The order of the levels of a Cornell potential with a Gaussian contact term for charmonium

In the continuum in three dimensions, H = −0.625∇² + V(r), in GeV and GeV⁻¹, for two quarks of mass 1.6, with V(r) = −0.5/r + 0.18r + 0.2e^(−r²). A level's label starts with its number of radial nodes plus one. In what order do the lowest levels come, and how short a proof does each step have?

Bounds are rounded outwards (lower ones down, upper ones up), and each staircase's heights away from the curve that it bounds, sometimes with an extra margin. Gaps between levels come from the printed numbers.

At a fixed energy ε, w = √r times the radial function obeys w″ = Qw in the variable ln r, with Q = (ℓ + ½)² + 1.6r²(V − ε). By Sturm's theorem its zeros count the sector's levels below ε, and raising Q can only remove zeros. So a staircase above Q can prove that one level is below ε, and a staircase below Q that the next is above. The table lists consecutive levels from a validated integration, with the running number of states, not counting spin. It then gives the uncertified kinetic energy, the gap to the next level, between the middles of their intervals and relative to the lower one's kinetic energy, a separating ε, and the fewest steps found for the two staircases, with at most 60 each and round radii.

level | E between | states | ⟨T⟩ | gap | ε | steps
1s | 0.3497 and 0.3498 | 1 | 0.320 | 123% | 0.62 | 5 + 4
1p | 0.7417 and 0.7418 | 4 | 0.365 | 50% | 0.8 | 14 + 10
2s | 0.9253 and 0.9254 | 5 | 0.439 | 23% | 0.98 | 29 + 9
1d | 1.0264 and 1.0265 | 10 | 0.432 | 39% | 1.11 | 9 + 12
2p | 1.1954 and 1.1955 | 13 | 0.488 | 15% | 1.25 | 24 + 22
1f | 1.2693 and 1.2694 | 20 | 0.496 | 17% | 1.29 | 26 + 32
3s | 1.3538 and 1.3539 | 21 | 0.555 | 13% | 1.4 | 52 + 44
2d | 1.4237 and 1.4238 | 26 | 0.549 | 12% | 1.46 | 32 + 13
1g | 1.4875 and 1.4876 | 35 | 0.558 | – | – | –

Two of these pairs of staircases are written out below. On a step of height ±k², let a be k times its length in ln r. Then y = w′/w becomes k(y + k tanh a)/(k + y tanh a) for +k², and k(y − k tan a)/(k + y tan a) for −k². A finite first step starts w at y = k, and the last step adds a zero if it's entered with y < −k. A wall is an infinitely high step, which starts w at zero or ends the count. Each row gives the radius where a step ends, its height (proved in interval arithmetic), a, the new y and the zeros so far. The proof itself uses unrounded a and y.

For 1p < 0.8, Q = 2.25 − 0.8r − 1.28r² + 0.288r³ + 0.32r²e^(−r²), and a staircase above Q must give at least one zero:
r | height | a | y | zeros
0.8 | 2.26 | – | 1.503 | 0
1.2 | 1.05 | 0.4155 | 1.209 | 0
1.5 | 0.06 | 0.05466 | 0.9628 | 0
1.8 | −0.78 | 0.1610 | 0.6961 | 0
2.1 | −1.61 | 0.1956 | 0.4011 | 0
2.4 | −2.39 | 0.2064 | 0.07337 | 0
2.75 | −3.05 | 0.2377 | −0.3463 | 0
3.7 | −3.63 | 0.5654 | −1.758 | 0
4.1 | −2.69 | 0.1684 | −2.490 | 0
4.6 | −0.48 | 0.07972 | −3.571 | 0
5.1 | 3.09 | 0.1814 | −5.122 | 0
5.9 | 12.13 | 0.5075 | −11.21 | 0
7.9 | 58.05 | 2.224 | 8.616 | 1
∞ | wall | – | – | 1

For 2s > 0.8, Q = 0.25 − 0.8r − 1.28r² + 0.288r³ + 0.32r²e^(−r²), and a staircase below Q must give at most one zero:
r | height | a | y | zeros
0.13 | 0.13 | – | 0.3606 | 0
0.32 | −0.1 | 0.2849 | 0.2009 | 0
0.55 | −0.46 | 0.3673 | −0.05394 | 0
0.81 | −0.98 | 0.3832 | −0.4632 | 0
1.1 | −1.69 | 0.3978 | −1.187 | 0
1.5 | −2.79 | 0.5181 | −3.597 | 0
4.5 | −5.99 | 2.689 | −1.403 | 1
5.3 | −3.03 | 0.2848 | −2.503 | 1
6.3 | 2.93 | 0.2959 | −3.471 | 1
∞ | 16.42 | – | k ≈ 4.052 | 1

For 1d < 1.11, Q = 6.25 − 0.8r − 1.776r² + 0.288r³ + 0.32r²e^(−r²), and a staircase above Q must give at least one zero:
r | height | a | y | zeros
1.65 | 6.26 | – | 2.502 | 0
2.3 | 1.45 | 0.3999 | 1.654 | 0
2.85 | −1.47 | 0.2600 | 0.9770 | 0
3.4 | −3.78 | 0.3431 | 0.2395 | 0
5.1 | −5.68 | 0.9663 | −2.803 | 0
5.8 | −1.94 | 0.1791 | −4.807 | 0
6.7 | 7.79 | 0.4026 | −10.95 | 0
8.9 | 61.49 | 2.227 | 9.030 | 1
∞ | wall | – | – | 1

For 2p > 1.11, Q = 2.25 − 0.8r − 1.776r² + 0.288r³ + 0.32r²e^(−r²), and a staircase below Q must give at most one zero:
r | height | a | y | zeros
0.74 | 0.9 | – | 0.9487 | 0
1.05 | −0.1 | 0.1106 | 0.6852 | 0
1.35 | −1.3 | 0.2865 | 0.2967 | 0
1.6 | −2.4 | 0.2632 | −0.1148 | 0
1.9 | −3.7 | 0.3306 | −0.7911 | 0
2.25 | −5.3 | 0.3892 | −2.020 | 0
2.7 | −7.2 | 0.4892 | −5.755 | 0
5.5 | −11.2 | 2.381 | −0.9756 | 1
6.2 | −8 | 0.3388 | −2.245 | 1
7 | −2.4 | 0.1880 | −3.507 | 1
8.1 | 8.4 | 0.4230 | −4.548 | 1
∞ | 32.2 | – | k ≈ 5.675 | 1